Choosing N-representability conditions beyond P, Q and G: 9 electrons in 7 orbitals of NF⁺ at 1.40 Å

NF⁺, with its nuclei 1.40 Å apart along z. We keep 9 electrons in 7 localized ROHF/cc-pVDZ orbitals of the doublet, and freeze the other 6. Filled in the mean field: 1 = s(N), 2 = py(F), 3 = px(F), 4 = σ(N–F). Half filled: 5 = px(N). Empty: 6 = σ*(N–F), 7 = py(N).

H = Σ h_pq E_pq + ½ Σ (pq|rs)(E_pq E_rs − δ_qr E_ps), where E_pq = a_p†a_q + b_p†b_q, and a and b annihilate up and down electrons. Our bounds are for this finite model, defined by these rounded integrals, with h_pq = h_qp, (pq|rs) = (qp|rs) = (rs|pq) and all others zero. Repulsion integrals under 8 were replaced by their mean field. All energies are in millihartree.
h11 = −5086, h22 = −5801, h33 = −5862, h44 = −6401, h55 = −4966, h66 = −5397, h77 = −4919, h14 = −313, h16 = −341, h27 = 257, h35 = 149, h46 = 422
(11|11) = 772, (11|22) = 343, (11|33) = 330, (11|44) = 489, (11|55) = 710, (11|66) = 555, (11|77) = 673, (22|22) = 826, (22|33) = 771, (22|44) = 676, (22|55) = 397, (22|66) = 612, (22|77) = 429, (33|33) = 880, (33|44) = 685, (33|55) = 398, (33|66) = 618, (33|77) = 404, (44|44) = 824, (44|55) = 550, (44|66) = 728, (44|77) = 543, (55|55) = 761, (55|66) = 589, (55|77) = 651, (66|66) = 706, (66|77) = 575, (77|77) = 687
(12|12) = 10, (14|14) = 31, (15|15) = 135, (16|16) = 68, (17|17) = 126, (23|23) = 40, (24|24) = 46, (26|26) = 28, (27|27) = 84, (34|34) = 45, (35|35) = 50, (36|36) = 28, (45|45) = 21, (46|46) = 230, (47|47) = 19, (56|56) = 33, (57|57) = 35, (67|67) = 31
(11|14) = −19, (11|16) = −59, (11|27) = 101, (11|35) = 79, (11|46) = 160, (22|14) = 12, (22|16) = 65, (22|27) = −149, (22|35) = −95, (22|46) = −193, (33|14) = 11, (33|16) = 67, (33|27) = −138, (33|35) = −122, (33|46) = −210, (44|14) = 44, (44|16) = 82, (44|27) = −44, (44|35) = −28, (44|46) = −78, (55|14) = 20, (55|16) = 8, (55|27) = 80, (55|35) = 78, (55|46) = 143, (66|14) = 24, (66|16) = 48, (66|27) = −20, (66|35) = −11, (66|46) = −24, (77|14) = 17, (77|16) = 9, (77|27) = 79, (77|35) = 52, (77|46) = 117
(12|17) = 34, (12|47) = 8, (12|67) = 8, (13|15) = 26, (14|16) = 42, (14|27) = 8, (14|46) = 22, (15|34) = 18, (15|45) = 21, (15|56) = 26, (16|27) = −13, (16|35) = −9, (16|46) = −17, (17|24) = 20, (17|26) = 8, (17|47) = 18, (17|67) = 23, (23|25) = −8, (23|37) = −12, (24|26) = −24, (24|67) = 23, (25|57) = 9, (26|47) = 14, (27|35) = 54, (27|46) = 112, (34|36) = −27, (34|56) = 19, (35|46) = 87, (36|45) = 10, (45|56) = 23, (47|67) = 19

How cheaply can we bound the energy E of the lowest doublet to within 5? The variational 2-RDM (two-electron reduced density matrix) lower bound, or bootstrap, is a semidefinite program. Its unknowns are the one- and two-body moments (expectation values), and it minimizes ⟨H⟩ under conditions that the true state meets. The moments that it finds, the minimizer, need not be those of any state. They can be taken real, and averaged over spin rotations and the changes of orbitals' signs that leave H unchanged. For an open shell, averaging over rotations makes the program smaller but the bound weaker. We start with the sum rules ⟨N⟩ = 9, ⟨E_pq N⟩ = 9⟨E_pq⟩ and ⟨S²⟩ = ¾, and with ⟨O†O⟩ ≥ 0 for every O that removes two electrons (the P condition), adds two (Q) or moves one (G). At each step we try further conditions, going on to larger ones, up to a limit, if none gains much. We shortlist them by their results, and from that list keep the cheapest that meets the target, or else the cheapest that gains at least three quarters as much as the best.

For orbital 1, say, α1 = a1†a1, β1 = b1†b1, α1′ = 1 − α1, n1 = E11, m1 = 2 − n1, q1 = n1 − 1, S1 is its spin, and z1, s1 and d1 project on zero, single and double occupation. A configuration lists the number of electrons in each orbital. The upper bound comes from a truncated configuration-interaction (CI) trial state, here multireference CISD (up to two electrons moved from 2222100 or 2122101), at −31337.32. Its main configurations, with their weights rounded down, are 2222100 86.2%, 2122101 4.6%, 2121111 2.7%, 0222102 1.0%, 2220120 0.98%, 2022102 0.93%. We build several such states with the help of full CI, which is affordable here, and pick one with a small error. Full CI also guides the search, by showing how much is left to gain. Numbers are computed in floating point unless they are called proved. Proved bounds are rounded outwards. Unproved energies and gains can be off by 1 in their last digit, as we round them so that they add up. Working uses the printed numbers, an expectation value given without working uses the unrounded moments, and a 0 may be a small number rounded.

Step 1. P, Q and G give −31362.85, which leaves a gap of 25.53. We show a few of the moments, rounded, in units of 10⁻³. We mostly pick ones that differ a lot from the trial state's, or that a test below depends on.
moment | meaning | trial state | minimizer
n7 | electrons in py(N) | 131 | 331
q5 | excess electrons in px(N) | 17 | −102
z2 | py(F) empty | 12 | 13
m2n7 | holes in py(F) times electrons in py(N) | 132 | 195
S2·S4 | spin correlation of py(F) and σ(N–F) | −5 | −13
S2·S5 | spin correlation of py(F) and px(N) | −25 | −71
E53 | an electron from px(F) to px(N) | 48 | 100
Against the trial state, the minimizer changes the terms of H that move no electrons by +43.1. Among the others, it saves most on moving an electron from px(F) to px(N) (−10.8), then an electron from σ(N–F) to σ*(N–F) (−10.7), then two electrons from px(F) and σ(N–F) to px(N) and σ*(N–F) (−10.0).

To find the numbered tests, we scan thousands of simple inequalities at the minimizer, and pick a few that it breaks, favouring short ones with a large estimated gain.

(1) X = n7 − m2, the electrons in py(F) and py(N) less 2, takes integer values, so X² ≥ X.
⟨X⟩ = ⟨n7 − m2⟩ = 331 − 128 = 203
⟨X²⟩ = ⟨m2 + n7 + 2 z2 + 2 d7 − 2 m2n7⟩ = 128 + 331 + 2(13) + 2(26) − 2(195) = 147
⟨½X(X − 1)⟩ = ½(147) − ½(203) = −28, which is impossible. The trial state gives 11.4. Mixing in 28/39.4 ≈ 71% of the trial state would repair it, so alone it can close at most that much of the gap.

(2) While py(F) holds one electron, the other orbitals have spin 0 or 1, to make ½ in all. Then S2·S = ½(S² + S2² − (S − S2)²) is ¾ or −¼. So S2·S ≥ −¼ s2.
⟨S2·S⟩ = ⟨¾ s2 + S1·S2 + S2·S3 + S2·S4 + S2·S5 + S2·S6 + S2·S7⟩ = ¾(103) + (−4) + (−1) + (−13) + (−71) + 4 + (−46) ≈ −54
⟨¼ s2 + S2·S⟩ = ¼(103) + (−54) = −28.25, which is impossible. The trial state gives 5.4.

(3) Let T = S5 + S7, the spin of px(N) and py(N), and R = S − T. They must couple to spin ½, so T·S = ½(S² + T² − R²) is 0 if T² = 0, and otherwise has these ranges: T² = ¾, −¼ to ¾; T² = 2, −½ to 1. So 3 + T² − 5 T·S ≥ 0.
⟨T²⟩ = ⟨¾ s5 + ¾ s7 + 2 S5·S7⟩ = ¾(893) + ¾(278) + 2(50) ≈ 978
⟨T·R⟩ = ⟨S1·S5 + S2·S5 + S3·S5 + S4·S5 + S5·S6 + S1·S7 + S2·S7 + S3·S7 + S4·S7 + S6·S7⟩ = 4 + (−71) + (−24) + 14 + (−19) + (−2) + (−46) + (−2) + 10 + (−19) = −155
With T·S = T² + T·R, ⟨3 + T² − 5 T·S⟩ = ⟨3 − 4 T² − 5 T·R⟩ = 3000 − 4(978) − 5(−155) = −137, which is impossible. The trial state gives 74. So alone it can close at most 137/211 ≈ 65% of the gap.

Erdahl's T1 condition is ⟨O†O + OO†⟩ ≥ 0 for any sum O of products of three annihilators. The three-body terms cancel. T2 is like T1, but for products of a creator followed by two annihilators. T2′ extends T2 by letting each of its two squares add its own single annihilators, on any of the same orbitals, to O. Braces limit O to some orbitals. Three sets in braces give the orbitals for each of O's three factors. Doublet or quartet limits O to that spin. We can ask that a few orbitals have a positive reduced density matrix, with only the electron numbers and spins that the other orbitals can complete. Its higher moments are new unknowns, shared with any other condition on those orbitals. A triangle inequality says that the probabilities of an occupation pattern on three spin orbitals and of its opposite have a nonnegative sum.
A condition's cost is its number of Lagrange multipliers: one for an equation or inequality, and r(r + 1)/2 for each spin block with r rows, which makes 3724 for P, Q and G. Its least eigenvalue is that of its matrix at the current minimizer, in the moments' units, with a row for each distinct product of operators. Its gain is the rise in the bound when we add it and solve again. A density matrix has a row for each allowed state. Higher moments are chosen to make the least eigenvalue as large as possible, even where kept conditions share them.
To search for good orbitals for a type of condition, we estimate the gains of many choices, solve with up to three of the most promising, and list the best. Other candidates may just take the orbitals of a numbered test. In all we solve with 15 conditions, and list 9.
condition | cost | least eigenvalue | gain
(3) alone | 1 | – | 1.27
(1) alone | 1 | – | 0.46
(2) for every choice of orbitals | 7 | – | 1.02
density matrix of {1,4,6} | 104 | −0.59 | 2.86
T2′ on {1,6}†{1}{4,6} | 115 | −3.1 | 0.51
T2 on {1,4,6} | 423 | −6.3 | 1.54
T1 on {1,5,7}{1,2,5,7}{1,3,5,7} | 583 | −27 | 2.76
quartet T1 | 630 | −3.6 | 0.28
all triangle inequalities | 728 | −9.5 | 0.89
We keep the density matrix of {1,4,6}, and the gap falls to 22.67.

Step 2.
moment | meaning | trial state | minimizer
n7 | electrons in py(N) | 131 | 316
q5 | excess electrons in px(N) | 17 | −102
m3q5 | holes in px(F) times excess electrons in px(N) | 17 | 22
S2·S5 | spin correlation of py(F) and px(N) | −25 | −74
E53 | an electron from px(F) to px(N) | 48 | 98

(4) X = m3 − q5, or 3 less the electrons in px(F) and px(N), takes integer values, so X² ≥ X.
⟨X⟩ = ⟨m3 − q5⟩ = 55 − (−102) = 157
⟨X²⟩ = ⟨1 + m3 + 2 z3 − s5 − 2 m3q5⟩ = 1000 + 55 + 2(4) − 894 − 2(22) = 125
⟨½X(X − 1)⟩ = ½(125) − ½(157) = −16, which is impossible. The trial state gives 0.4.

(5) The spin of py(F) can't pair fully with px(N) and py(N) at once. They have spin j ≤ 1, and its product with a spin ½ is at least −(j + 1)/2. So S2·(S5 + S7) ≥ −s2.
⟨s2 + S2·S5 + S2·S7⟩ = 104 + (−74) + (−48) = −18, which is impossible. The trial state gives 7.

We solve with 37 conditions, and list 12. From a long list like this one we also drop some at random, but never the best of all.
condition | cost | least eigenvalue | gain
(4) alone | 1 | – | 0.66
density matrix of {3,5} | 15 | −2.5 | 0.66
density matrix of {2,5,7} | 104 | −1.0 | 2.31
density matrix of {1,5,6} | 104 | −1.0 | 1.48
(5) for every choice of orbitals | 105 | – | 0.28
density matrices of {1,2,5}, {1,5,6}, {4,5,6} and {4,6,7} | 416 | −1.0 | 2.83
T2 on {1,5,6} | 423 | −10 | 0.55
T1 on {1,5,7}{1,2,5,7}{1,3,5,7} | 583 | −26 | 2.54
density matrix of {1,3,5,6} | 847 | −0.35 | 3.58
T1 on {1,2,3,5,7} | 875 | −26 | 2.65
T2 on {4,6}†{1,5,7}{1,2,3,5,7} | 1074 | −20 | 3.24
T1 on {1,2,3,5,6,7} | 2695 | −26 | 2.77
We keep the density matrices of {1,2,5}, {1,5,6}, {4,5,6} and {4,6,7}, and the gap falls to 19.84.

Step 3.
moment | meaning | trial state | minimizer
m1 | holes in s(N) | 35 | 51
n7 | electrons in py(N) | 131 | 349
q5 | excess electrons in px(N) | 17 | −136
m2n7 | holes in py(F) times electrons in py(N) | 132 | 177
E53 | an electron from px(F) to px(N) | 48 | 129

(6) This tests the amplitude for moving a pair from s(N) to py(N) with the T1 operators u = a2a7b7 and v = a1b1a2, writing (u,v) for ⟨u†v + vu†⟩.
(u,u) = ⟨α2α7β7 + α2′α7′β7′⟩ = ⟨α2′ − α2′α7 − α2′β7 + α7β7⟩ = 61 − 61 − 28 + 24 = −4, which is already impossible
(v,v) = ⟨α1β1α2 + α1′β1′α2′⟩ = ⟨1 − α1′ − β1′ − α2′ + α1′β1′ + α1′α2′ + β1′α2′⟩ = 1000 − 25 − 25 − 61 + 18 + 5 + 6 = 918
(u,v) = ⟨a7†b7†b1a1⟩ = −87
For O = 10u + v, (O,O) = 100(−4) + 918 + 20(−87) = −1222, which is impossible. The trial state gives 128.

(7) X = α7 + β7 − β1′ − α2′ − β2′ takes integer values, so X(X − 1) ≥ 0.
⟨½X(X − 1)⟩ = ⟨β1′ + α2′ + β2′ + β1′α2′ + β1′β2′ − β1′α7 − β1′β7 + α2′β2′ − α2′α7 − β2′α7 − α2′β7 − β2′β7 + α7β7⟩ = 25 + 61 + 61 + 6 + 5 − 19 − 19 + 13 − 61 − 28 − 28 − 61 + 24 = −21, which is impossible. The trial state gives 8.4.

We solve with 12 conditions, and list 8.
condition | cost | least eigenvalue | gain
T1 on {2}{1,7}{1,7} | 11 | −12 | 0.25
density matrix of {1,2,7} | 104 | −1.0 | 0.78
(6) for every choice of orbitals | 210 | – | 0.30
quartet T1 | 630 | 0.30 | 0.00
density matrix of {3,4,5,6} | 847 | −0.34 | 1.54
T1 on {1,4,6}{2,3,5}{3,5,7} | 1074 | −12 | 1.65
T2′ on {1,4,6}†{1,2,5,7}{1,3,5,6,7} | 6681 | −15 | 3.93
all of T1 | 6958 | −22 | 3.60
We keep T2′ on {1,4,6}†{1,2,5,7}{1,3,5,6,7}, and the gap falls to 15.91.

Step 4. The unit is now 10⁻⁴.
moment | meaning | trial state | minimizer
n7 | electrons in py(N) | 1309 | 3276
q5 | excess electrons in px(N) | 170 | −1225
m1q5 | holes in s(N) times excess electrons in px(N) | 9 | 261
E53 | an electron from px(F) to px(N) | 480 | 1167
E53E64 | electrons from px(F) to px(N) and from σ(N–F) to σ*(N–F) | −823 | −1383
Against the trial state, the minimizer changes the terms of H that move no electrons by +38.3. Among the others, it saves most on moving an electron from px(F) to px(N) (−11.3), then two electrons from px(F) and σ(N–F) to px(N) and σ*(N–F) (−9.9), then a pair from σ(N–F) to σ*(N–F) (−8.2).

(8) X = α5 + β5 − α1′ − α3′ takes integer values, so X(X − 1) ≥ 0.
⟨½X(X − 1)⟩ = ⟨α1′ + α3′ + α1′α3′ − α1′α5 − α1′β5 − α3′α5 − α3′β5 + α5β5⟩ = 273 + 289 + 48 − 207 − 196 − 288 − 110 + 158 = −33, which is impossible. The trial state gives 82. So alone it can close at most 33/115 ≈ 29% of the gap.

We solve with 13 conditions, and list 12.
condition | cost | least eigenvalue | gain
(8) alone | 1 | – | 0.04
(8) for every choice of orbitals | 105 | – | 0.04
quartet T1 | 630 | 21 | 0.00
all triangle inequalities | 728 | 22 | 0.00
density matrix of {1,3,5,6} | 847 | −1.6 | 1.22
density matrices of {1,3,5,6} and {1,4,5,6} | 1694 | −1.6 | 2.12
T2 on {1,3,4,5,6}†{1,4,6}{1,3,4,5,6} | 6600 | −50 | 1.43
all of T1 | 6958 | −67 | 0.89
quartet T2 | 10878 | −44 | 1.62
T2 on {1,2,4,5,6,7}†{1,3,5,6,7}{1,4,5,6,7} | 25005 | −52 | 1.80
T2′ on {1,2,4,5,6,7} | 30201 | −73 | 3.54
all of T2 | 69874 | −91 | 6.11
We keep all of T2, and the gap falls to 9.80.

We stop here, as the conditions have grown too costly.

These four additions cost 77075, and fall short of the target. Leaving out each addition in turn would lose 0.00, 0.00, 0.00 and 6.11. For comparison, P, Q and G would leave 19.09 with all of T1 at a cost of 6958, or 6.15 with all of T2′ at a cost of 74781.

For the member of the multiplet with Sz = S, which S₊ annihilates, instead of the average over rotations, P, Q and G alone would cost 10675 and leave an energy gap of 15.14.

For the conditions that we kept, the Lagrange multipliers write H as a constant plus terms with nonnegative expectation values (a sum-of-squares certificate, too long to print). Rounding them and the trial state, checking in exact arithmetic and rounding the result outwards proves −31347.12 ≤ E ≤ −31337.31.
Evaluating the certificate in the trial state shows where the remaining gap is, rounded so as to add up: 1.98 in Q, 2.09 in G, 0.04 in the density matrix of {1,4,6}, 0.02 in the density matrices of {1,2,5}, {1,5,6}, {4,5,6} and {4,6,7} and 5.67 in all of T2. The other conditions have under 0.01 each. Full CI gives −31339.84, so 2.52 of the gap is the trial state's own error.